Ising model on the rhombohedral lattice of chains, with J₁, J₂, J₃, J₄, J₅ and J₆

The infinite rhombohedral lattice of chains consists of the integer points (x, y, z) with x − y ≡ z mod 3, with metric R² = 10x² + 10xy + 10y² + z². Each site has a spin σ = ±1, and H = Σ J σᵢσⱼ, counting each pair once, with couplings labelled by symmetry class.

class | R² | example | pairs per site
1 | 9 | (0,0,0) to (0,0,3) | 1
2 | 11 | (0,0,0) to (1,0,1) | 3
3 | 14 | (0,0,0) to (0,1,2) | 3
4 | 26 | (0,0,0) to (1,0,4) | 3
5 | 30 | (0,0,0) to (1,1,0) | 3
6 | 35 | (0,0,0) to (0,1,5) | 3

Bound the ground-state energy per site, E₀, for (J₁, J₂, J₃, J₄, J₅, J₆) = (6, 1, 6, 3, 2, 4), (−3, −1, 2, 1, −1, 1), (5, 3, 2, 5, 1, 1) and (10, 4, 8, −5, 10, −3).

With spatial averages C = ⟨σᵢσⱼ⟩, the energy per site is E = J₁C₁ + 3J₂C₂ + 3J₃C₃ + 3J₄C₄ + 3J₅C₅ + 3J₆C₆. An inequality that holds in every state of a small cluster can be averaged over all the cluster's symmetry images. That makes it a linear constraint on these moments in any configuration, periodic or not. Below, a, b, c, … are the values on a cluster's sites, in order, and brackets give the classes of their pairs. Each step adds a constraint that the last optimum violates, and minimizes E again. The steps were picked from a wider search, with the final certificate known.

For (6, 1, 6, 3, 2, 4), E = 6C₁ + 3C₂ + 18C₃ + 9C₄ + 6C₅ + 12C₆. Term by term, E ≥ −54 at the moments (C₁, C₂, C₃, C₄, C₅, C₆) = (−1, −1, −1, −1, −1, −1).
On the triangle a (1,0,−2), b (0,0,0), c (0,1,2) [ab, bc in class 3; ac in 4], ⟨(a+b+c)²⟩ = 3 + 4C₃ + 2C₄ ≥ 1, as the sum is odd, so L₁ = 1 + 2C₃ + C₄ ≥ 0. It was −2 at the last optimum; now linear programming gives E ≥ −36 at (−1, −1, −1, 1, −1, −1).
On the triangle a (0,0,0), b (1,1,0), c (0,1,5) [ab in 5; ac, bc in 6], (a+b+c)² ≥ 1 gives L₂ = 1 + C₅ + 2C₆ ≥ 0. It was −2; now E ≥ −24 at (−1, −1, −1, 1, −1, 0).
On (1,0,−2), (0,0,0), (0,0,3) [bc in 1; ab in 3; ac in 6], (a+b+c)² ≥ 1 gives L₃ = 1 + C₁ + C₃ + C₆ ≥ 0. It was −1, but (−1, −1, 0, −1, −1, 0) still reaches −24.
On (0,0,0), (1,1,0), (1,0,4) [ac, bc in 4; ab in 5], (a+b+c)² ≥ 1 gives L₄ = 1 + 2C₄ + C₅ ≥ 0. It was −2; now E ≥ −21 at (−1/2, −1, −1/2, 0, −1, 0).
On (0,0,0), (1,1,0), (1,0,1) [ac, bc in 2; ab in 5], (a+b+c)² ≥ 1 gives L₅ = 1 + 2C₂ + C₅ ≥ 0. It was −2; now E ≥ −18 at (−1/2, 0, −1/2, 0, −1, 0).
On a (0,0,0), b (1,1,0), c (0,1,2), d (1,0,4), e (0,1,5) [ce in 1; de in 2; ac, bc, cd in 3; ad, bd in 4; ab in 5; ae, be in 6], ⟨(a+b+c+d+e)²⟩ = 5 + 2C₁ + 2C₂ + 6C₃ + 4C₄ + 2C₅ + 4C₆ ≥ 1, so L₆ = 2 + C₁ + C₂ + 3C₃ + 2C₄ + C₅ + 2C₆ ≥ 0. It was −1; now E ≥ −15 at (−1/2, 1, −1/2, 0, −1, 0).
On a (0,0,0), b (1,1,0), c (−1,2,0), d (0,1,2), e (0,1,5) [de in 1; ad, bd, cd in 3; ab, ac, bc in 5; ae, be, ce in 6], ⟨(a+b+c+d+e)²⟩ = 5 + 2C₁ + 6C₃ + 6C₅ + 6C₆ ≥ 1, so L₇ = 2 + C₁ + 3C₃ + 3C₅ + 3C₆ ≥ 0. It was −3; now E ≥ −66/5 at (−1/5, 1, −1/5, −3/5, 1/5, −3/5).
On a (0,1,−1), b (0,0,0), c (1,0,1), d (0,1,2), e (0,0,3) [ad, be in 1; ab, bc, cd, de in 2; ac, bd, ce in 3; ae in 4], ⟨(a−b+c−d+e)²⟩ = 5 − 4C₁ − 8C₂ + 6C₃ + 2C₄ ≥ 1, so L₈ = 2 − 2C₁ − 4C₂ + 3C₃ + C₄ ≥ 0. It was −14/5; now E ≥ −25/2 at (1/2, −1/6, −2/3, 1/3, 2/3, −5/6).
The certificate is E + 25/2 = (3/4)L₁ + (1/8)L₂ + (15/8)L₃ + 4L₆ + (5/8)L₇ + (1/4)L₈, in which no term is negative. From above, a search of periodic cells suggests σ = −1 only where x + 2y + z ≡ 0, 1, 3, 6 mod 8 (8-site cell). Per cell 2 of 8, 14 of 24, 20 of 24, 8 of 24, 4 of 24 and 22 of 24 pairs are antiparallel, which matches the optimum, so E₀ = −25/2.
Relative to the ordering energy (a uniformly random configuration’s energy minus this one’s), 25/2, the gap went 332%, 188%, 92%, 92%, 68%, 44%, 20%, 5.6%, 0, and dropping one constraint reopens it to 3.1% (L₁), 0.17% (L₂), 19% (L₃), 44% (L₆), 20% (L₇) or 5.6% (L₈). For general couplings the multipliers are (21J₂ + 18J₃ + 9J₆ − 9J₁ − 24J₄ − 18J₅)/4 on L₁, (19J₂ + 10J₃ + 23J₆ − 11J₁ − 20J₄ − 22J₅)/8 on L₂, (3J₁ − 3J₂ + 6J₃ − 12J₄ − 18J₅ + 9J₆)/8 on L₃, J₁ − 2J₂ − 2J₃ + 4J₄ + 2J₅ − J₆ on L₆, (J₁ − J₂ + 2J₃ − 4J₄ + 10J₅ − 5J₆)/8 on L₇ and (J₁ − 5J₂ − 2J₃ + 4J₄ + 2J₅ − J₆)/4 on L₈. Varying J₅ alone, the proof holds for 3/2 ≤ J₅ ≤ 45/22. Below 3/2 the structure is beaten by σ = −1 only where z ≡ 0, 1, 3, 4, 7 mod 10 (10-site cell), with moments (3/5, −1/5, −3/5, 1/5, 1, −1).

For (−3, −1, 2, 1, −1, 1), E = −3C₁ − 3C₂ + 6C₃ + 3C₄ − 3C₅ + 3C₆. With L₁ to L₈, E ≥ −11 at (1, −1/5, 1/15, −1, 1, −1).
On (0,0,−3), (0,0,0), (1,0,1) [ab in 1; bc in 2; ac in 4], (a−b+c)² ≥ 1 gives L₉ = 1 − C₁ − C₂ + C₄ ≥ 0. It was −4/5, but (1, −1/3, −1/3, −1/3, 1, −1) still reaches −11.
On (0,0,0), (1,0,1), (0,1,5) [ab in 2; bc in 4; ac in 6], (a+b+c)² ≥ 1 gives L₁₀ = 1 + C₂ + C₄ + C₆ ≥ 0. It was −2/3; now E ≥ −75/7 at (1, −3/7, −5/7, 3/7, 1, −1).
On (0,0,0), (1,0,1), (0,0,3) [ac in 1; ab in 2; bc in 3], (b+c−a)² ≥ 1 gives L₁₁ = 1 − C₁ − C₂ + C₃ ≥ 0. It was −2/7; now E ≥ −51/5 at (3/5, −1/5, −3/5, 1/5, 1, −1).
The certificate is E + 51/5 = (6/5)L₁ + (3/5)L₈ + (6/5)L₁₀ + (9/5)L₁₁ + 3(1 − C₅) + (9/5)(1 + C₆). Take σ = −1 only where z ≡ 0, 1, 3, 4, 7 mod 10 (10-site cell). Per cell 2 of 10, 18 of 30, 24 of 30, 12 of 30, 0 of 30 and 30 of 30 pairs are antiparallel, which matches the optimum, so E₀ = −51/5.
Relative to the ordering energy, 51/5, the gap went 7.8%, 7.8%, 5.0%, 0, and dropping one constraint reopens it to 7.8% (L₈), 7.8% (L₁₀) or 5.0% (L₁₁). Dropping just L₁ costs nothing. The simpler choice of σ = −1 only where z ≡ 0, 1, 4 mod 7 (7-site cell) has moments (3/7, −1/7, −5/7, 3/7, 1, −5/7), so the certificate's nonzero terms are L₁₀ = 4/7 and 1 + C₆ = 2/7, and it lies (6/5)·(4/7) + (9/5)·(2/7) = 6/5 above the lower bound.

For (5, 3, 2, 5, 1, 1), E = 5C₁ + 9C₂ + 6C₃ + 15C₄ + 3C₅ + 3C₆. With L₁ to L₁₁, E ≥ −23 at (−1, −1, 0, −1, 1, 1).
On the sites of L₉, (a+b+c)² ≥ 1 gives L₁₂ = 1 + C₁ + C₂ + C₄ ≥ 0. It was −2; now E ≥ −175/13 at (1/13, −7/13, −3/13, −7/13, 1/13, 1/13).
On a (0,1,−1), b (0,0,0), c (1,0,1), d (0,0,3), e (1,0,4) [bd, ce in 1; ab, bc, de in 2; ac, cd in 3; ad, be in 4; ae in 6], ⟨(a+b+c+d+e)²⟩ = 5 + 4C₁ + 6C₂ + 4C₃ + 4C₄ + 2C₆ ≥ 1, so L₁₃ = 2 + 2C₁ + 3C₂ + 2C₃ + 2C₄ + C₆ ≥ 0. It was −12/13; now E ≥ −13 at (1, −1, 0, −1, 1, 1).
On the sites of L₁₁, (a+b−c)² ≥ 1 gives L₁₄ = 1 − C₁ + C₂ − C₃ ≥ 0. It was −1; now E ≥ −25/2 at (1/2, −1/2, 0, −1, 1, 1/2).
The certificate is E + 25/2 = (15/8)L₁ + 3L₄ + (13/8)L₁₀ + (11/4)L₁₂ + (11/8)L₁₃ + (1/2)L₁₄. Take σ = −1 only where z ≡ 0, 1, 3, 6 mod 8 (8-site cell). Per cell 2 of 8, 18 of 24, 12 of 24, 24 of 24, 0 of 24 and 6 of 24 pairs are antiparallel, which matches the optimum, so E₀ = −25/2.
Relative to the ordering energy, 25/2, the gap went 84%, 7.7%, 4.0%, 0, and dropping one constraint reopens it to 0.80% (L₁), 34% (L₄), 7.7% (L₁₃) or 4.0% (L₁₄). Dropping just L₁₀ or L₁₂ costs nothing. As C₆ = 1/2 − (3/8)L₁ + (7/8)L₁₀ − (3/4)L₁₂ + (1/8)L₁₃ − (1/2)L₁₄, any configuration within ε of E₀ has 1/2 − ε ≤ C₆ ≤ 1/2 + (7/13)ε.

For (10, 4, 8, −5, 10, −3), E = 10C₁ + 12C₂ + 24C₃ − 15C₄ + 30C₅ − 9C₆. With L₁ to L₁₄, E ≥ −72 at (−1, −1/3, −1, 1, −1/3, 1).
On (0,0,0), (1,1,0), (0,1,2) [ac, bc in 3; ab in 5], (a+b+c)² ≥ 1 gives L₁₅ = 1 + 2C₃ + C₅ ≥ 0. It was −4/3; now E ≥ −64 at (−1, 0, 0, 1, −1, 1).
On the sites of L₄, (a+b−c)² ≥ 1 gives L₁₆ = 1 − 2C₄ + C₅ ≥ 0. It was −2; now E ≥ −49 at (−1, 0, 0, 0, −1, 1).
On the sites of L₂, (a+b−c)² ≥ 1 gives L₁₇ = 1 + C₅ − 2C₆ ≥ 0. It was −2; now E ≥ −112/3 at (−1, −1/9, −1/3, 1/3, −1/3, 1/3).
On the sites of L₁₁, (a+b+c)² ≥ 1 gives L₁₈ = 1 + C₁ + C₂ + C₃ ≥ 0. It was −4/9; now E ≥ −35 at (−1/2, −1/4, −1/4, 1/4, −1/2, 1/4).
On (2,−1,0), (0,0,0), (1,1,0) [all pairs in class 5], (a+b+c)² ≥ 1 gives L₁₉ = 1 + 3C₅ ≥ 0. It was −1/2; now E ≥ −100/3 at (−1/3, −1/3, −1/3, 1/3, −1/3, 1/3).
On the sites of L₇, ⟨(a+b+c+d−e)²⟩ = 5 − 2C₁ + 6C₃ + 6C₅ − 6C₆ ≥ 1, so L₂₀ = 2 − C₁ + 3C₃ + 3C₅ − 3C₆ ≥ 0. It was −2/3; now E ≥ −32 at (−1, 1/3, −1/3, 1/3, −1/3, 1/3).
On (0,0,−3), (0,0,0), (0,0,3) [ab, bc in 1; ac in a further class 7, with R² = 36], (a+b+c)² ≥ 1 gives 1 + 2C₁ + C₇ ≥ 0. On a (1,0,−2), b (2,−1,0), c (0,0,0), d (1,1,0), e (1,0,4) [ab, ac, ad in 3; be, ce, de in 4; bc, bd, cd in 5; ae in 7], ⟨(a+b+c+d−e)²⟩ = 5 + 6C₃ − 6C₄ + 6C₅ − 2C₇ ≥ 1, so 2 + 3C₃ − 3C₄ + 3C₅ − C₇ ≥ 0. Adding these two cancels C₇ and leaves L₂₁ = 3 + 2C₁ + 3C₃ − 3C₄ + 3C₅ ≥ 0. It was −2; now E ≥ −57/2 at (−1/2, −1/3, −1/6, 1/6, −1/3, 1/3).
On a (1,0,−2), b (2,−1,0), c (0,0,0), d (1,1,0), e (1,0,1) [ae in 1; be, ce, de in 2; ab, ac, ad in 3; bc, bd, cd in 5], ⟨(a+b+c+d+e)²⟩ = 5 + 2C₁ + 6C₂ + 6C₃ + 6C₅ ≥ 1, so L₂₂ = 2 + C₁ + 3C₂ + 3C₃ + 3C₅ ≥ 0. It was −1; now E ≥ −76/3 at (−1/3, −1/3, −1/3, 5/9, 1/9, 5/9).
The certificate is E + 76/3 = (5/2)L₁₆ + (7/2)L₁₇ + (2/3)L₂₀ + (10/3)L₂₁ + 4L₂₂. Take σ = −1 only at (0,0,0), (1,1,0), (1,0,1), (1,3,1), (1,2,2), (0,3,3), with periods (1,0,4), (−1,0,5), (−2,4,0) (12-site cell). Per cell 8 of 12, 20 of 36, 20 of 36, 12 of 36, 24 of 36 and 12 of 36 pairs are antiparallel, and the moments are (−1/3, −1/9, −1/9, 1/3, −1/3, 1/3), so E₀ = −76/3.
Relative to the ordering energy, 76/3, the gap went 184%, 153%, 93%, 47%, 38%, 32%, 26%, 13%, 0, and dropping one constraint reopens it to 6.6% (L₁₆), 18% (L₁₇), 2.6% (L₂₀), 26% (L₂₁) or 13% (L₂₂). The simpler choice of σ = −1 only where 2x − 5y + 4z ≡ 0, 3, 9 mod 18 (6-site cell) has moments (−1/3, −1/9, −1/3, 1/3, −1/9, 1/3), so the certificate's nonzero terms are L₁₆ = 2/9 and L₁₇ = 2/9, and it lies (5/2)·(2/9) + (7/2)·(2/9) = 4/3 above the lower bound.

The searches whose results were kept took 0.1 s, with candidate clusters and inequalities already listed.